Eight s and d bosons between the U(5) and SU(3) limits: the lowest L = 8 level

In the interacting boson model of a nucleus, eight bosons occupy one s and five d states. With n_d the number of d bosons, d̃_m = (−1)^m d_(−m) and T_k = [d† × d̃] coupled to rank k,
H = 6 n_d − Q·Q − n_d², Q = d†s + s†d̃ − (√7/2) T₂,
in units of the quadrupole strength. Bound E, the lowest energy with angular momentum L = 8.

After allowing for any numerical error, bounds are rounded outwards (lower ones down, upper ones up), and gaps come from the printed numbers. In the pair matrices, diagonal elements are rounded down, and the others away from zero.

Q is a generator of SU(3), and Q·Q = C/2 − 3L(L + 1)/8, with the Casimir C = λ² + μ² + λμ + 3λ + 3μ. So at L = 8, H = f − 0.5 C, with f = 6 n_d − n_d² + 27, and E is at least the sum of the parts' minima. This L allows the d-boson seniorities τ = 4, 5, 6, 7, 8 with n_d = τ, τ + 2, …, and f is least at n_d = 8, τ = 4. With C ≤ 16·19 (at λ = 16, μ = 0), E ≥ 11 − 152 ≥ −141.00.

H is also a sum over 28 pairs, once one-body terms are shared among 7 partners. On the pair states (s², d²) of spin 0, (sd, d²) of spin 2 and d² of spin 4, the pair Hamiltonian, rounded so that its lowest eigenvalues can only fall, is [−1.4286, −4.4722; −4.4722, −4.8572], [−2.3929, 3.7417; 3.7417, −0.6072] and −2.3572, with lowest eigenvalues ≥ −7.9325, −5.3469 and −2.3572. So E ≥ 28·(−7.9325) ≥ −222.11. Fixing ⟨L·L⟩ = 72 gives −136.80. That optimum is no state, since its unrounded moments give ⟨|d†s − s†d̃|²⟩ ≈ −45 and ⟨T₃·T₃⟩ ≈ −7.2.

Squares of one-body operators can't be negative, so they can be subtracted from H first, as can any multiple of L·L − 72, which vanishes in this sector. The best choice, rounded, is O₁†·O₁ + 0.309 (L·L − 72), with O₁ = −0.38 d†s + 0.44 s†d̃ + 0.02 (√7/2) T₂. The pair matrices become [−0.8403, −3.7244; −3.7244, −0.9412], [−2.3321, 3.7395; 3.7395, 1.4565] and −4.6202, with lowest eigenvalues ≥ −4.6155, −4.6298 and −4.6202. So E ≥ 28·(−4.6298) ≥ −129.64. Unrounded, the bound is −129.43. Reoptimized, it falls to −133.11 without the squares of rank 2, while any other one kind can be left out to these digits.

The lowest L = 8 states of the three symmetry limits, and diagonalization (32 states), give upper bounds. The relaxations' moments are uncertified.
source | bound on E | ⟨n_d⟩ | ⟨n_d²⟩ | ⟨Q·Q⟩
U(5) vibrator | ≤ −60.99 | 4.00 | 16.00 | 69.00
O(6) γ-soft rotor | ≤ −80.79 | 4.67 | 22.75 | 86.04
SU(3) rotor | ≤ −124.93 | 5.78 | 34.60 | 125.00
diagonalization | ≤ −125.87 | 6.10 | 38.52 | 123.98
with squares (40 ms) | ≥ −129.43 | 6.05 | 41.25 | 124.45
pairs and L·L (30 ms) | ≥ −136.80 | 6.01 | 48.12 | 124.77
So −129.43 ≤ E ≤ −125.87, with the lower bound from the unrounded squares, which aren't printed. Relative to the quadrupole energy 123.98, the gaps are 12% for the separate Casimirs, 8.8% for pairs with ⟨L·L⟩ fixed and 2.9% with squares. Those last two fix only the mean of L·L, and mixing 9/34 of the true L = 16 level into the L = 0 one meets that at the energy (9/34)·(−66.00) + (25/34)·(−149.69) ≈ −127.54, which no positivity condition could exclude.

Two lower bounds and the upper bound, for even L up to 8:
L | Casimirs | with squares | E ≤
0 | −168.00 | −151.67 | −149.69
2 | −165.75 | −149.82 | −147.66
4 | −160.50 | −145.50 | −142.95
6 | −152.25 | −138.71 | −135.65
8 | −141.00 | −129.43 | −125.87
E(2) − E(0) lies between −0.13 and 4.01, so these bounds don't order the two.